Sums of squares for a spin-½ chain with XZX, XZ and ZX terms

Each site n ∈ ℤ has a spin ½, with Pauli matrices Xₙ, Yₙ, Zₙ, and

H = Σₙ [−XₙZₙ₊₁Xₙ₊₂ − 0.25 (XₙZₙ₊₁ + ZₙXₙ₊₁)].

Bound the ground-state energy per site, e, by writing H as a constant plus squares.

Bounds are rounded outwards (lower ones down, upper ones up), but values after ≈ are rounded to the nearest. Gaps come from the printed numbers.

Term by term, e ≥ −1.5. Anticommuting terms do better, with a term shared among its translates where that helps: (−0.125X₁Z₂ − 0.125X₂Z₃)² = 0.03125 and (−X₁Z₂X₃ − 0.25Z₃X₄)² = 1.0625, so e ≥ −√0.03125 − √1.0625 ≥ −1.208.

A square A†A has a nonnegative mean, and a Pauli string's lies in [−1, 1]. Write ≃ for equality once summed over translates.
A = 9 − 2X₁Z₂ − 2Z₄X₅ − 8X₂Z₃X₄ has A†A = 153 − 36X₁Z₂ − 36Z₄X₅ − 144X₂Z₃X₄ + 8X₁Z₂Z₄X₅ ≃ 153 − 36X₁Z₂ − 36Z₁X₂ − 144X₁Z₂X₃ + 8X₁Z₂Z₄X₅.
The summand of H is then ≃ (1/144) A†A − 17/16 − (1/18) X₁Z₂Z₄X₅, so e ≥ −17/16 − 1/18 = −161/144 ≈ −1.1181.

Matrix-product states of bond dimension χ give e ≤ −1.107884 (χ = 2) and −1.107887 (χ = 4 to 32). The best product state found has −0.750000, which puts the correlation energy at about 0.357887. Gaps to −1.107887 below are fractions of that.

A semidefinite program finds the best squares built from all strings, of limited length, in a window of sites, with leftover terms of H bounded by their size:

most factors | most sites spanned | window | strings | e ≥ | gap | time
1 | 1 | 4 | 13 | −1.5 | 110% | 0.01 s
1 | 1 | 12 | 37 | −1.5 | 110% | 0.02 s
2 | 2 | 4 | 40 | −1.10839 | 0.14% | 0.03 s
2 | 2 | 10 | 112 | −1.107900 | 0.0036% | 0.3 s
2 | 3 | 6 | 100 | −1.107888 | 0.00028% | 0.2 s

So −1.107888 ≤ e ≤ −1.107887. The lower bound comes from the row (2, 3, 6), by a separate certificate that is not printed.

uncertified mean | best row's optimum | trial state
XₙZₙ₊₁Xₙ₊₂ | 0.918 | 0.918
XₙZₙ₊₁ | 0.380 | 0.380
ZₙXₙ₊₁ | 0.380 | 0.380
XₙZₙ₊₁Zₙ₊₃Xₙ₊₄ | 0.843 | 0.843